Free energy of the three-state Potts antiferromagnet on the bilayer trellis lattice

The infinite bilayer trellis lattice has sites A, B, C and D in each cell (x,y). The bonds are A–A(1,0), A–B, A–C, A–C(−1,0), A–C(0,−1), B–B(1,0), B–D, B–D(−1,0), B–D(0,−1), C–C(1,0), C–D, D–D(1,0) and their translates, where a bare letter means cell 0. Each site has one of the colours a, b, c, and δᵢⱼ is 1 for equal colours and 0 otherwise. The Boltzmann weight has a factor (1/2)^δᵢⱼ for each bond. Z sums these weights on a box of N sites with free boundaries. Bound p = lim (ln Z)/N, which is −βf per site.

Bounds are rounded outwards (lower ones down, upper ones up), and the gaps between them come from the printed numbers.

The best product state found is uniform. By Gibbs–Bogoliubov, p is at least any state's entropy plus its mean log weight, here ln 3 + ln(1/2), so p ≥ 0.4054.

Order the sites by y, then x, then letter, and write the weight as a product of one factor W per site, which depends on that site and on a few earlier ones, its shield. Summing over the last site turns its W into a number R(shield), and so on backwards, so each site multiplies Z by between min R and max R. Moving a positive factor from some sites in one W to their translates in another leaves p unchanged, and can make R more even. Each site is numbered 0, and its shield 1, 2, … is the first k of its list, but always includes those before the semicolon, with which it interacts.
A: C(−1,0), A(−1,0), C(0,−1); D(−1,0), C(1,−1), B(−1,0), D(0,−1)
B: A, D(−1,0), B(−1,0), D(0,−1); D(1,−1), D(2,−1), C(−1,0)
C: A, C(−1,0); B, C(1,−1), D(−1,0), C(2,−1), D(1,−1)
D: C, B, D(−1,0); D(1,−1), D(2,−1), A, C(1,−1)
Shield states are listed up to permuting the colours.

With nothing moved, only the sites that interact with site 0 matter.
A: W = (1/2)^(δ₀₁ + δ₀₂ + δ₀₃), so R(aaa) = 1/8 + 2 = 17/8, R(aab) = R(aba) = R(abb) = 1/4 + 1/2 + 1 = 7/4, R(abc) = 3×1/2 = 3/2.
B: W = (1/2)^(δ₀₁ + δ₀₂ + δ₀₃ + δ₀₄), so R(aaaa) = 1/16 + 2 = 33/16, R(aaab) = R(aaba) = R(abaa) = R(abbb) = 1/8 + 1/2 + 1 = 13/8, R(aabb) = R(abab) = R(abba) = 2×1/4 + 1 = 3/2, and otherwise R = 5/4.
C: W = (1/2)^(δ₀₁ + δ₀₂), so R(aa) = 1/4 + 2 = 9/4, R(ab) = 2×1/2 + 1 = 2.
D: W = (1/2)^(δ₀₁ + δ₀₂ + δ₀₃), so R(aaa) = 1/8 + 2 = 17/8, R(aab) = R(aba) = R(abb) = 1/4 + 1/2 + 1 = 7/4, R(abc) = 3×1/2 = 3/2.
Hence 3/2 × 5/4 × 2 × 3/2 ≤ e^(4p) ≤ 17/8 × 33/16 × 9/4 × 17/8, and 0.431 ≤ p ≤ 0.761.

At k = 2, move factors from 1,2 of A to 0,1 of C; 1,2 of C to 0,1 of A and 2,3 of D to 0,2 of B.
A: W = (1/2)^(δ₀₁ + δ₀₂ + δ₀₃) · (6/7)^δ₁₂ · (8/7)^δ₀₁, so R(aaa) = 6/49 + 2×6/7 = 90/49, R(aab) = 12/49 + 3/7 + 6/7 = 75/49, R(aba) = 2/7 + 1/2 + 1 = 25/14, R(abb) = 4/7 + 1/4 + 1 = 51/28, R(abc) = 4/7 + 2×1/2 = 11/7.
B: W = (1/2)^(δ₀₁ + δ₀₂ + δ₀₃ + δ₀₄) · (5/4)^δ₀₂, so R(aaaa) = 5/64 + 2 = 133/64, R(aaab) = R(aaba) = R(abbb) = 5/32 + 1/2 + 1 = 53/32, R(aabb) = R(abab) = R(abba) = 5/16 + 1/4 + 1 = 25/16, R(aabc) = R(abbc) = R(abcb) = 5/16 + 2×1/2 = 21/16, R(abaa) = 1/8 + 5/8 + 1 = 7/4, R(abac) = R(abca) = R(abcc) = 1/4 + 5/8 + 1/2 = 11/8.
C: W = (1/2)^(δ₀₁ + δ₀₂) · (7/6)^δ₀₁ · (7/8)^δ₁₂, so R(aa) = 49/192 + 2×7/8 = 385/192, R(ab) = 7/12 + 1/2 + 1 = 25/12.
D: W = (1/2)^(δ₀₁ + δ₀₂ + δ₀₃) · (4/5)^δ₂₃, so R(aaa) = 1/10 + 2×4/5 = 17/10, R(aab) = R(aba) = 1/4 + 1/2 + 1 = 7/4, R(abb) = 2/5 + 1/5 + 4/5 = 7/5, R(abc) = 3×1/2 = 3/2.
Hence 75/49 × 21/16 × 385/192 × 7/5 ≤ e^(4p) ≤ 90/49 × 133/64 × 25/12 × 7/4, and 0.432 ≤ p ≤ 0.659.

At k = 5, move factors from 2,3 of A to 0,5 of A; 1,2 of A to 0,1 of C; 3,4 of B to 0,5 of B; 2,3 of B to 0,2 of D; 2,4 of B to 0,4 of D; 1,2 of C to 0,1 of A and 2,3 of D to 0,2 of B.
A: W = (1/2)^(δ₀₁ + δ₀₂ + δ₀₃) · (17/16)^(δ₀₅ − δ₂₃) · (7/8)^δ₁₂ · (10/9)^δ₀₁. The 41 sums run from R(aabaa) = 0.258 + 0.438 + 0.875 = 1.571 to R(abaac) = 0.2778 + 0.5000 + 1.0625 ≈ 1.840.
B: W = (1/2)^(δ₀₁ + δ₀₂ + δ₀₃ + δ₀₄) · (9/8)^(δ₀₅ − δ₃₄) · (10/11)^δ₂₃ · (11/12)^δ₂₄ · (7/6)^δ₀₂. The 41 sums run from R(abbcb) = 2×0.4545 + 0.2983 ≈ 1.207 to R(abaac) = 0.111 + 0.519 + 1 = 1.630.
C: W = (1/2)^(δ₀₁ + δ₀₂) · (8/7)^δ₀₁ · (9/10)^δ₁₂, so R(aaaaa) = R(aaaab) = R(aaaba) = R(aaabb) = R(aaabc) = R(aabaa) = R(aabab) = R(aabac) = R(aabba) = R(aabbb) = R(aabbc) = R(aabca) = R(aabcb) = R(aabcc) = 9/35 + 2×9/10 = 72/35, and otherwise R = 29/14.
D: W = (1/2)^(δ₀₁ + δ₀₂ + δ₀₃) · (11/10)^δ₀₂ · (12/11)^δ₀₄ · (6/7)^δ₂₃. The 41 sums run from R(abbba) = 0.429 + 0.257 + 0.857 = 1.543 to R(aaaba) = 0.118 + 0.935 + 0.857 = 1.910.
Hence, rounding outwards, 1.570 × 1.207 × 72/35 × 1.542 ≤ e^(4p) ≤ 1.841 × 1.630 × 29/14 × 1.911, and 0.448 ≤ p ≤ 0.619.

Next, arbitrary moved factors are optimized for each side separately, the lower one by a local search. The upper bound is then the Markov entropy decomposition, which replaces the entropy per site by that of a site given its shield. Gaps are relative to Δ = p − 0.4055, the gain over uniformly random states, which is 0.136 at the midpoint of the best bounds.
k | shield states | p ≥ | p ≤ | gap/Δ | time
2 | 26 | 0.457 | 0.620 | 120% | 0.1 s
3 | 29 | 0.465 | 0.620 | 114% | 0.1 s
4 | 56 | 0.476 | 0.620 | 106% | 0.1 s
5 | 164 | 0.499 | 0.577 | 57% | 0.2 s
6 | 488 | 0.517 | 0.570 | 39% | 0.3 s
7 | 1,460 | 0.530 | 0.552 | 16% | 2 s

The Bethe approximation, 0.5516, is not excluded by the bounds. At k = 6, the upper bound is 0.761 with nothing moved, no better with one-site factors, 0.581 with pairs, 0.571 with triples and 0.570 with four-site factors, as with all factors.

The local distribution that attains the k = 7 upper bound has, uncertified, ⟨δᵢⱼ⟩ = 0.197, against 0.333 in the product state. With the weight (1/2)^(δᵢⱼ) changed to w^(δᵢⱼ), w = 2/5 gives p ≤ 0.433 and w = 5/8 gives p ≤ 0.698. As p is convex in ln w, with slope 3⟨δᵢⱼ⟩, chords to p ≥ 0.530 prove 0.14 ≤ ⟨δᵢⱼ⟩ ≤ 0.26, averaged over bonds. For the entropy s = p − 3⟨δᵢⱼ⟩ ln(1/2) that means 0.82 ≤ s ≤ 1.10, out of ln 3 = 1.099.